Closing an energy window from both sides: 8 electrons in 8 orbitals of carbodiimide with its N1–C–N3 angle at 180°

Carbodiimide (CH₂N₂, SMILES N=C=N, with its heavy atoms numbered from the left), with its N1–C–N3 angle set to 180°. Bond lengths in Å: N1–C, C–N3 1.20. We keep 8 electrons in 8 delocalized RHF/6-31G orbitals, named by their main parts, and freeze the other 14. Filled in the mean field: 1 = σ(N1–C) + σ(C–N3), 2 = σ(N1–C) − σ(C–N3), 3 = π(N1–C) − π(C–N3), 4 = π(N1–C) + π(C–N3). Empty: 5 = π*′(N1–C–N3), 6 = π*(N1–C–N3), 7 = σ*(N1–C) − σ*(C–N3), 8 = σ*(N1–C) + σ*(C–N3).

H = Σ h_pq E_pq + ½ Σ (pq|rs)(E_pq E_rs − δ_qr E_ps), where E_pq = a_p†a_q + b_p†b_q, and a and b annihilate up and down electrons. Our bounds are for this finite model, defined by these rounded integrals, with h_pq = h_qp, (pq|rs) = (qp|rs) = (rs|pq) and all others zero. Repulsion integrals under 15 were replaced by their mean field. All energies are in millihartree.
h11 = −4590, h22 = −4579, h33 = −3389, h44 = −3383, h55 = −3311, h66 = −3308, h77 = −3202, h88 = −2825, h17 = 86, h28 = 161, h36 = 233, h45 = 232
(11|11) = 596, (11|22) = 614, (11|33) = 458, (11|44) = 457, (11|55) = 515, (11|66) = 515, (11|77) = 562, (11|88) = 608, (22|22) = 652, (22|33) = 469, (22|44) = 468, (22|55) = 516, (22|66) = 515, (22|77) = 579, (22|88) = 639, (33|33) = 419, (33|44) = 413, (33|55) = 431, (33|66) = 442, (33|77) = 454, (33|88) = 470, (44|44) = 419, (44|55) = 441, (44|66) = 431, (44|77) = 454, (44|88) = 469, (55|55) = 513, (55|66) = 476, (55|77) = 509, (55|88) = 539, (66|66) = 513, (66|77) = 509, (66|88) = 538, (77|77) = 562, (77|88) = 589, (88|88) = 675
(12|12) = 213, (13|13) = 51, (14|14) = 51, (15|15) = 42, (16|16) = 42, (17|17) = 91, (18|18) = 59, (23|23) = 34, (24|24) = 34, (25|25) = 15, (26|26) = 15, (27|27) = 92, (28|28) = 113, (34|34) = 124, (35|35) = 62, (36|36) = 75, (37|37) = 28, (38|38) = 16, (45|45) = 74, (46|46) = 63, (47|47) = 27, (48|48) = 16, (56|56) = 25, (57|57) = 60, (58|58) = 25, (67|67) = 60, (68|68) = 25, (78|78) = 156
(11|17) = −16, (11|28) = −51, (11|36) = −56, (11|45) = −56, (22|17) = 16, (22|28) = −35, (22|36) = −36, (22|45) = −36, (55|17) = −29, (55|28) = −42, (55|36) = −33, (55|45) = −45, (66|17) = −29, (66|28) = −42, (66|36) = −45, (66|45) = −33, (77|36) = −33, (77|45) = −33, (88|28) = −64, (88|36) = −48, (88|45) = −47
(12|18) = 24, (12|27) = 103, (12|34) = 119, (12|35) = 68, (12|46) = 69, (12|56) = 23, (12|78) = 168, (13|16) = −25, (13|24) = 32, (13|67) = 48, (14|15) = −25, (14|23) = 32, (14|57) = 48, (15|47) = 29, (15|57) = −35, (16|37) = 29, (16|67) = −35, (17|28) = 88, (17|36) = 65, (17|45) = 65, (18|27) = 60, (18|34) = 40, (18|35) = 33, (18|46) = 33, (18|78) = 40, (23|57) = 20, (23|68) = 22, (24|58) = 21, (24|67) = 21, (27|34) = 78, (27|35) = 54, (27|46) = 54, (27|56) = 19, (27|78) = 100, (28|36) = 68, (28|45) = 68, (34|35) = 73, (34|46) = 73, (34|56) = 38, (34|78) = 112, (35|46) = 57, (35|78) = 72, (36|45) = 61, (37|67) = −19, (46|78) = 72, (47|57) = −18, (56|78) = 24

We want a narrow window on the energy E of the lowest singlet. Is the lower bound or the trial state more at fault? The variational 2-RDM (two-electron reduced density matrix) lower bound, or bootstrap, is a semidefinite program. Its unknowns are the one- and two-body moments (expectation values), and it minimizes ⟨H⟩ under conditions that the true state meets. The moments that it finds, the minimizer, need not be those of any state. They can be taken real, and averaged over spin rotations and the changes of orbitals' signs that leave H unchanged. We start with the sum rules ⟨N⟩ = 8, ⟨E_pq N⟩ = 8⟨E_pq⟩ and ⟨S²⟩ = 0, and with ⟨O†O⟩ ≥ 0 for every O that removes two electrons (the P condition), adds two (Q) or moves one (G). At each step we try further conditions, going on to larger ones, up to a limit, if none gains much. We shortlist them by their results, and from that list keep the cheapest that gains at least half as much as the best. We then try some larger trial states, and take the smallest that would gain more than that condition did. As if full CI were out of reach, we allow at most 1499 coefficients.

For orbital 1, say, α1 = a1†a1, β1 = b1†b1, α1′ = 1 − α1, n1 = E11, m1 = 2 − n1, S1 is its spin, and z1 and d1 project on zero and double occupation. A configuration lists the number of electrons in each orbital. The upper bound comes from a cheap configuration-interaction (CI) trial state, here CI in the configurations 22220000, 22111100, 21211001, 21120101, 11220011, 12211010, 21121010, 21210110, 12120110 and 22020200, at −19352.393. Its main configurations, with their weights rounded down, are 22220000 96.9%, 22111100 0.97%, 22020200 0.52%, 21121010 0.26%, 21210110 0.26%, 12211010 0.24%. We start from the minimizer's likeliest configuration, and add others, now and later, in order of their gains in perturbation theory. Numbers are computed in floating point unless they are called proved. Proved bounds are rounded outwards. Unproved energies and gains can be off by 1 in their last digit, as we round them so that they add up. Working uses the printed numbers, an expectation value given without working uses the unrounded moments, and a 0 may be a small number rounded.

Step 1. P, Q and G give −19396.269, which leaves a gap of 43.876. We show a few of the moments, rounded, in units of 10⁻⁴. We mostly pick ones that differ a lot from the trial state's, or that a test below depends on.
moment | meaning | trial state | minimizer
m4 | holes in orbital 4 | 172 | 470
n5 | electrons in π*′(N1–C–N3) | 172 | 470
z2 | orbital 2 empty | 0 | 27
m2n7 | holes in orbital 2 times electrons in orbital 7 | 66 | 182
m2n8 | holes in orbital 2 times electrons in orbital 8 | 59 | 147
S2·S8 | spin correlation of orbital 2 and orbital 8 | −37 | −56
E54² | a pair from orbital 4 to π*′(N1–C–N3) | 0 | −1384
Against the trial state, the minimizer changes the terms of H that move no electrons by +49.02. Among the others, it saves most on moving a pair from orbital 4 to π*′(N1–C–N3) (−10.24), then a pair from orbital 4 to π*(N1–C–N3) (−8.33), then a pair from orbital 3 to π*′(N1–C–N3) (−7.91).
With K = n5 + n6 + n7 + n8 electrons excited, ⟨K(K − 1)⟩/⟨K⟩ would be 1 for double excitations alone. It is 1.00 in the trial state and 2.21 in the minimizer, whose excitations come in larger bunches.

Erdahl's T1 condition is ⟨O†O + OO†⟩ ≥ 0 for any sum O of products of three annihilators. The three-body terms cancel. T2 is like T1, but for products of a creator followed by two annihilators. The negative eigenvalues of the whole T1 matrix, over spin orbitals, add up to −2687 in those units, with most weight on products of the orbitals 278 (3%), 158 (3%), 168 (3%) and 167 (3%). Those of T2 add up to −13105, led by 5†46 (2%), 6†35 (2%), 4†35 (1%) and 3†46 (1%).

To find the numbered tests, we scan thousands of simple inequalities at the minimizer, and pick a few that it breaks, favouring short ones with a large estimated gain.

(1) This tests the amplitude for moving two electrons from orbitals 1 and 7 to orbitals 2 and 8 with the T2 operators u = b2†a2a7, v = b8†a7a8 and w = b1†a2a8, writing (u,v) for ⟨u†v + vu†⟩.
(u,u) = ⟨α2β2′α7 + α2′β2α7′⟩ = ⟨α2′ − α2′β2′ − α2′α7 + β2′α7⟩ = 82 − 27 − 61 + 30 = 24
(v,v) = ⟨α7α8β8′ + α7′α8′β8⟩ = ⟨β8 + α7α8 − α7β8 − α8β8⟩ = 61 + 15 − 23 − 21 = 32
(w,w) = ⟨β1′α2α8 + β1α2′α8′⟩ = ⟨α2′ − β1′α2′ + β1′α8 − α2′α8⟩ = 82 − 34 + 31 − 55 = 24
(u,v) = ⟨a2†b8†b2a8⟩ = 37
(u,w) = ⟨−a8†b2†b1a7⟩ = 13
(v,w) = ⟨−a2†b8†b1a7⟩ = −4
For O = 2u − 2v − w, (O,O) = 4(24) + 4(32) + 24 − 8(37) − 4(13) + 4(−4) = −116, which is impossible. The trial state gives 45.

(2) X = α7 + α8 − α2′ takes integer values, so X(X − 1) ≥ 0.
⟨½X(X − 1)⟩ = ⟨α2′ − α2′α7 − α2′α8 + α7α8⟩ = 82 − 61 − 55 + 15 = −19, which is impossible. The trial state gives 0.1.

Braces limit O to some orbitals. Three sets in braces give the orbitals for each of O's three factors. Doublet or quartet limits O to that spin. We can ask that a few orbitals have a positive reduced density matrix, with only the electron numbers and spins that the other orbitals can complete. Its higher moments are new unknowns, shared with any other condition on those orbitals. Three-positivity is ⟨O†O⟩ ≥ 0 for every O with terms of degree one and three, with the three-body moments as new unknowns.
A condition's cost is its number of Lagrange multipliers: one for an equation or inequality, and r(r + 1)/2 for each spin block with r rows, which makes 6304 for P, Q and G. Its least eigenvalue is that of its matrix at the current minimizer, in the moments' units, with a row for each distinct product of operators. Its gain is the rise in the bound when we add it and solve again. A density matrix has a row for each allowed state. Higher moments are chosen to make the least eigenvalue as large as possible, even where kept conditions share them.
To search for good orbitals for a type of condition, we estimate the gains of many choices, solve with up to three of the most promising, and list the best. Other candidates may just take the orbitals of a numbered test. In all we solve with 11 conditions, and list 7.
condition | cost | least eigenvalue | gain
(2) for every choice of orbitals | 56 | – | 0.760
T1 on {1,2,7,8} | 220 | −29 | 1.482
T2 on {1,2,8}†{2,8}{7,8} | 276 | −13 | 0.782
quartet T2 on {3,4,5,6}†{1,7,8}{2,7,8} | 300 | −33 | 0.987
T2 on {5,6}†{3,6}{3,4,5} | 308 | −34 | 0.421
density matrix of {1,2,7,8} | 945 | −0.86 | 4.018
three-positivity on {2,7,8} | 1094 | −9.8 | 0.921
We keep the density matrix of {1,2,7,8}, and the gap falls to 39.858.

We can also lower the upper bound. The trial state has 18 coefficients, one for each spin-adapted configuration, and we try some with more.
trial state | coefficients | fall in energy
CI with no singly occupied orbital (DOCI) | 70 | −30.132
CISD (up to two electrons moved from 22220000) | 153 | 25.630
multireference CISD (up to two electrons moved from 22220000 or 22111100) | 508 | 28.517
CISDT (up to three electrons moved from 22220000) | 569 | 26.953
We move to CISD (up to two electrons moved from 22220000), at −19378.023, and the gap falls to 14.228.

Step 2.
moment | meaning | trial state | minimizer
d6 | π*(N1–C–N3) doubly occupied | 67 | 160
n5n6 | electrons in π*′(N1–C–N3) times electrons in π*(N1–C–N3) | 106 | 424
S5·S6 | spin correlation of π*′(N1–C–N3) and π*(N1–C–N3) | −79 | −14
E71E54 | electrons from orbital 1 to orbital 7 and from orbital 4 to π*′(N1–C–N3) | −748 | −1165
E71E63 | electrons from orbital 1 to orbital 7 and from orbital 3 to π*(N1–C–N3) | −747 | −1126
⟨K(K − 1)⟩/⟨K⟩ is 2.35, against 0.96 in the trial state.

The negative eigenvalues of T1 add up to −1978, led by 346 (5%), 345 (4%), 167 (3%) and 456 (3%). Those of T2 add up to −10413, led by 5†46 (2%), 6†45 (2%), 6†35 (2%) and 5†36 (1%).

(3) This tests the amplitude for moving two electrons from orbital 3 and π*′(N1–C–N3) to orbital 4 and π*(N1–C–N3) with the T2 operators u = b6†a3a5, v = b6†a4a6 and w = b5†a4a5.
(u,u) = ⟨α3α5β6′ + α3′α5′β6⟩ = ⟨α5 − α3′α5 + α3′β6 − α5β6⟩ = 230 − 149 + 147 − 111 = 117
(v,v) = ⟨α4α6β6′ + α4′α6′β6⟩ = ⟨α6 − α4′α6 + α4′β6 − α6β6⟩ = 230 − 151 + 108 − 160 = 27
(w,w) = ⟨α4α5β5′ + α4′α5′β5⟩ = ⟨α5 − α4′α5 + α4′β5 − α5β5⟩ = 230 − 166 + 147 − 156 = 55
(u,v) = ⟨a4†a6†a5a3⟩ = −76
(u,w) = ⟨−a4†b6†b5a3⟩ = 72
(v,w) = ⟨−a5†b6†b5a6⟩ = −9
For O = 2u + 2v − w, (O,O) = 4(117) + 4(27) + 55 + 8(−76) − 4(72) − 4(−9) = −229, which is impossible. The trial state gives 73. Mixing in 229/302 ≈ 76% of the trial state would repair it, so alone it can close at most that much of the gap.

T2′ extends T2 by letting each of its two squares add its own single annihilators, on any of the same orbitals, to O.
We solve with 22 conditions, and list 9. From a long list like this one we also drop some at random, but never the best of all.
condition | cost | least eigenvalue | gain
(3) alone | 1 | – | 0.164
(3) with any coefficients | 6 | −29 | 0.167
T1 on {1,2,7,8} | 220 | 0.01 | 0.000
three-positivity on {1,5,6} | 1094 | −4.5 | 0.024
T1 on {1,3,4,5,6,7} | 2695 | −37 | 1.562
T2′ on {3,4,5,6} | 2928 | −83 | 0.487
T1 on {1,3,4,5,6,7,8} | 6958 | −37 | 2.297
T1 on {1,2,3,4}{3,5,6,7}{1,3,4,6,7,8} | 8316 | −41 | 3.528
T2′ on {3,4,5,6}†{1,5,6,7}{3,4,5,6} | 9128 | −56 | 2.183
The last addition has cut the gain of T1 on {1,2,7,8} from 1.482 to 0.000. We keep T1 on {1,3,4,5,6,7,8}, and the gap falls to 11.931.

trial state | coefficients | fall in energy
the same CI with 22002200, 11111111, 22011200, 22102100, 12111110, 12011210, 12102110 and 21011201 added | 181 | 1.731
multireference CISD (up to two electrons moved from 22220000 or 22111100) | 508 | 2.887
CI with at most two singly occupied orbitals | 630 | −55.175
CISDTQ (up to four electrons moved from 22220000) | 1195 | 4.214
We move to multireference CISD (up to two electrons moved from 22220000 or 22111100), at −19380.910, and the gap falls to 9.044.

Step 3.
moment | meaning | trial state | minimizer
m3m4 | holes in orbital 3 times holes in orbital 4 | 147 | 370
m4n6 | holes in orbital 4 times electrons in π*(N1–C–N3) | 288 | 507
n5n6 | electrons in π*′(N1–C–N3) times electrons in π*(N1–C–N3) | 147 | 391
E71E54 | electrons from orbital 1 to orbital 7 and from orbital 4 to π*′(N1–C–N3) | −789 | −995
E71E63 | electrons from orbital 1 to orbital 7 and from orbital 3 to π*(N1–C–N3) | −787 | −987
Against the trial state, the minimizer changes the terms of H that move no electrons by +13.47. Among the others, it saves most on moving two electrons from orbitals 1 and 4 to π*′(N1–C–N3) and orbital 7 (−3.66), then two electrons from orbitals 1 and 3 to π*(N1–C–N3) and orbital 7 (−3.52), then two electrons from orbitals 1 and 2 to orbitals 7 and 8 (−1.87).
⟨K(K − 1)⟩/⟨K⟩ is 2.14, against 1.02 in the trial state.

The negative eigenvalues of T1 add up to −877, led by 147 (5%), 137 (5%), 127 (4%) and 237 (4%). Those of T2 add up to −4758, led by 5†37 (1%), 5†17 (1%), 6†47 (1%) and 6†17 (1%).

We solve with 7 conditions, and list 5.
condition | cost | least eigenvalue | gain
density matrix of {1,4,5,7} | 945 | −0.47 | 0.709
three-positivity on {1,4,5,7} | 5732 | −14 | 0.445
T1 on {1,2,3,4}{3,5,6,7}{1,3,4,6,7,8} | 8316 | −25 | 1.635
quartet T2 on {1,3,4,5,6,7,8}†{1,3,4,5,6,7}{2,3,4,5,6,7} | 10878 | −20 | 1.613
all of T1 | 15792 | −29 | 3.875
We keep all of T1, and the gap falls to 5.169.

trial state | coefficients | fall in energy
the same CI with 11020211, 11202011 and 02020220 added | 513 | 0.254
the same CI with 11020211, 11202011, 02020220, 02202020, 20020202, 10211012, 10120112 and 20202002 added | 520 | 0.500
multireference CISD (up to two electrons moved from 22220000, 22111100 or 22020200) | 560 | 0.277
CISDTQ (up to four electrons moved from 22220000) | 1195 | 1.327
The condition gained more, so the trial state stays.

Step 4.
moment | meaning | trial state | minimizer
m3m4 | holes in orbital 3 times holes in orbital 4 | 147 | 363
m4n6 | holes in orbital 4 times electrons in π*(N1–C–N3) | 288 | 483
n5n6 | electrons in π*′(N1–C–N3) times electrons in π*(N1–C–N3) | 147 | 350
E51E74 | electrons from orbital 1 to π*′(N1–C–N3) and from orbital 4 to orbital 7 | −192 | −350
E71E82 | electrons from orbital 1 to orbital 7 and from orbital 2 to orbital 8 | −593 | −705
⟨K(K − 1)⟩/⟨K⟩ is 1.74, against 1.02 in the trial state.

The whole T1 matrix has hardly any negative part. The negative eigenvalues of T2 add up to −982, led by 6†45 (3%), 5†36 (3%), 4†36 (3%) and 3†45 (3%).

We solve with 8 conditions, and list 6.
condition | cost | least eigenvalue | gain
density matrix of {3,4,5,6} | 945 | −1.5 | 0.185
three-positivity on {1,2,3} | 1094 | 2.4 | 0.000
T1 on {1,2,3,4}{3,5,6,7}{1,3,4,6,7,8} | 8316 | 0 | 0.000
T2 on {1,3,4,5,6}†{4,5,6,7}{1,3,4,5,6,7} | 15365 | −20 | 0.046
T2′ on {1,3,4,5,6}†{1,3,4,5,6,7}{1,3,4,5,6,7} | 21378 | −45 | 0.318
T2 on {1,2,3,4,5,6,7}†{1,3,4,5,6}{1,3,4,5,6,7} | 35700 | −45 | 0.361
We keep the density matrix of {3,4,5,6}, and the gap falls to 4.984.

trial state | coefficients | fall in energy
the same CI with 11020211, 11202011 and 02020220 added | 513 | 0.254
the same CI with 11020211, 11202011, 02020220, 02202020, 20020202, 10211012, 10120112 and 20202002 added | 520 | 0.500
multireference CISD (up to two electrons moved from 22220000, 22111100 or 22020200) | 560 | 0.277
CISDTQ (up to four electrons moved from 22220000) | 1195 | 1.327
We move to the same CI with 11020211, 11202011 and 02020220 added, at −19381.164, and the gap falls to 4.730.

We stop here, as the conditions' gains have become small next to their total so far.

These four additions cost 24640. Leaving out each addition in turn would lose 0.445, 0.000, 3.787 and 0.185. So T1 on {1,3,4,5,6,7,8} could now be dropped. For comparison, with the last trial state, P, Q and G would leave 5.414 with all of T1 at a cost of 15792, or 1.446 with all of T2′ at a cost of 164856.

For the conditions that we kept, the Lagrange multipliers write H as a constant plus terms with nonnegative expectation values (a sum-of-squares certificate, too long to print). Rounding them and the trial state, checking in exact arithmetic and rounding the result outwards proves −19385.894 ≤ E ≤ −19381.163.
Evaluating the certificate in the trial state shows where the remaining gap is, rounded so as to add up: 0.186 in P, 0.140 in Q, 2.140 in G, 0.176 in the density matrix of {1,2,7,8}, 1.861 in all of T1 and 0.227 in the density matrix of {3,4,5,6}. The other condition has under 0.001. Full CI, which is affordable here, gives −19382.296, so 1.132 of the gap is the trial state's own error.